Bounds on BeLiH⁶⁺ (line, R = 0.6 bohr) carried over from other molecules

Two electrons move in the continuum around fixed nuclei: Be, H and Li lie on a line in that order, with spacing R, where R = 0.6. In atomic units Ĥ = h₁ + h₂ + 1/r₁₂, with h = −∇²/2 − 4/r_Be − 1/r_H − 3/r_Li. Energies omit the nuclear repulsion, 3/0.6 + 4/0.6 + 12/1.2 ≈ 21.667. The point group is C∞v, of whose rotations about the z axis only multiples of 45° are used to sort the states. How well do certified results for other charges and sizes bound the energy E of its lowest singlet and triplet, with no new integral?

Bounds are rounded outwards (lower ones down, upper ones up), with L/κ and its weighted sum rounded down and the cost of missing charge up. Percentages come from the printed numbers.

Let another molecule have the certified lower bound L, and fit on some of these centres when enlarged κ times. Scaling gives κT − ΣZ/r + 1/r₁₂ ≥ L/κ with its charges Z, where T is the kinetic energy. From a library of solved molecules of comparable charge and size, a linear program picks some, with weights w that use no more repulsion than Ĥ has (Σw ≤ 1), and leave a share t = 1 − Σwκ ≥ 0 of T. If charges totalling z are missing once w is rounded down, they and tT are bounded like a hydrogenic atom, which costs z²/t for singlets and 5z²/(8t) for triplets. Then E is at least Σ wL/κ less that cost. Each row names a molecule, its charges and the centres that it is put on, and κ is the first two centres' distance here over that in the molecule (rounded up if irrational).

singlets of diatomics | L | κ | Z at Be | Z at H | Z at Li | L/κ | w
Li₂⁴⁺ (3, 3) on Be, H | −16.541 | 0.6/0.8 = 0.75 | 3 | 3 | 0 | −22.055 | 1/3
Li₂⁴⁺ (3, 3) on Be, Li | −13.512 | 1.2/1.25 = 0.96 | 3 | 0 | 3 | −14.075 | 0.125
B₂⁸⁺ (5, 5) on Be, Li | −34.558 | 1.2/1 = 1.2 | 5 | 0 | 5 | −28.799 | 0.525
weighted sum |  | 1 | 4 | 1 | 3 | −24.2306 | 59/60

No charge is missing, so E ≥ −24.2306.

singlets of up to three centres | L | κ | Z at Be | Z at H | Z at Li | L/κ | w
LiHeH⁴⁺ (3, 1, 2) on Be, H, Li | −12.679 | 0.6/0.8 = 0.75 | 3 | 1 | 2 | −16.906 | 0.5
BeLiHe⁷⁺ (4, 2, 3) on Be, H, Li | −29.512 | 0.6/0.5 = 1.2 | 4 | 2 | 3 | −24.594 | 1/9
BeLiHe⁷⁺ (4, 2, 3) on Be, H, Li | −23.196 | 0.6/0.8 = 0.75 | 4 | 2 | 3 | −30.928 | 1/18
BLiH⁷⁺ (5, 1, 3) on Be, H, Li | −32.404 | 0.6/0.5 = 1.2 | 5 | 1 | 3 | −27.004 | 1/6
C₂¹⁰⁺ (6, 6) on Be, Li | −50.861 | 1.2/0.8 = 1.5 | 6 | 0 | 6 | −33.908 | 1/6
weighted sum |  | 1 | 4 | 1 | 3 | −23.0559 | 1

No charge is missing, so E ≥ −23.0559. From above, the library's best singlet trial function for this shape, that of LiHeH⁴⁺ (3, 1, 2) on Be, H, Li, with κ = 0.75, has T ≤ 7.002, 1/r₁₂ ≤ 1.412 and Σ1/r ≥ 4.896 at Be, 2.999 at H and 1.702 at Li, so E ≤ 7.002/0.75² + (1.412 − 4·4.896 − 2.999 − 3·1.702)/0.75 ≤ −22.588.

triplets of diatomics | L | κ | Z at Be | Z at H | Z at Li | L/κ | w
LiHe³⁺ (3, 2) on H, Be | −9.863 | 0.6/1 = 0.6 | 2 | 3 | 0 | −16.439 | 5/21
Li₂⁴⁺ (3, 3) on Be, H | −14.232 | 0.6/0.8 = 0.75 | 3 | 3 | 0 | −18.976 | 2/21
BeLi⁵⁺ (4, 3) on Be, Li | −17.246 | 1.2/1.25 = 0.96 | 4 | 0 | 3 | −17.965 | 5/21
B₂⁸⁺ (5, 5) on Be, Li | −34.001 | 1.2/1 = 1.2 | 5 | 0 | 5 | −28.335 | 2/7
C₂¹⁰⁺ (6, 6) on Be, Li | −49.728 | 1.2/0.8 = 1.5 | 6 | 0 | 6 | −33.152 | 1/7
weighted sum |  | 1 | 4 | 1 | 3 | −22.8304 | 1

No charge is missing, so E ≥ −22.8304.

triplets of up to three centres | L | κ | Z at Be | Z at H | Z at Li | L/κ | w
LiHeH⁴⁺ (3, 1, 2) on Be, H, Li | −11.522 | 0.6/0.8 = 0.75 | 3 | 1 | 2 | −15.363 | 0.535
BeLiHe⁷⁺ (4, 2, 3) on Be, H, Li | −21.859 | 0.6/0.8 = 0.75 | 4 | 2 | 3 | −29.146 | 0.011
Be₂Li⁹⁺ (4, 3, 4) on Be, H, Li | −36.181 | 0.6/0.5 = 1.2 | 4 | 3 | 4 | −30.151 | 0.071
BLiH⁷⁺ (5, 1, 3) on Be, H, Li | −27.940 | 0.6/0.5 = 1.2 | 5 | 1 | 3 | −23.284 | 0.226
C₂¹⁰⁺ (6, 6) on Be, Li | −49.728 | 1.2/0.8 = 1.5 | 6 | 0 | 6 | −33.152 | 0.154
weighted sum |  | 0.9969 | 3.987 | 0.996 | 2.989 | −21.0482 | 0.997

With z = 0.013 + 0.004 + 0.011 and t = 0.0031, E ≥ −21.0482 − 0.1581 = −21.2063. From above, the library's best triplet trial function for this shape, that of LiHeH⁴⁺ (3, 1, 2) on Be, H, Li, with κ = 0.75, has T ≤ 7.489, 1/r₁₂ ≤ 0.722 and Σ1/r ≥ 3.811 at Be, 2.778 at H and 2.760 at Li, so E ≤ 7.489/0.75² + (0.722 − 4·3.811 − 2.778 − 3·2.760)/0.75 ≤ −20.792.

Solving this system directly shows the losses. In brackets is each bound's distance from the direct upper bound, relative to the ionization energy (the ion's ground energy, from a separate trial function, less this level's upper bound: −12.377 + 22.623 = 10.246 for ¹Σ⁺, −12.377 + 20.855 = 8.478 for ³Σ⁺):

spin | direct enclosure | direct, without electron repulsion | carried lower bounds | carried upper bound
singlet | [−22.624019, −22.623898] | −24.758 (21%) | −24.2306 (16%), −23.0559 (4.2%) | −22.588 (0.35%)
triplet | [−20.8552257, −20.8551637] | −21.806 (11%) | −22.8304 (23%), −21.2063 (4.1%) | −20.792 (0.75%)

The carried bounds alone put the triplet at least 1.3817 above the singlet.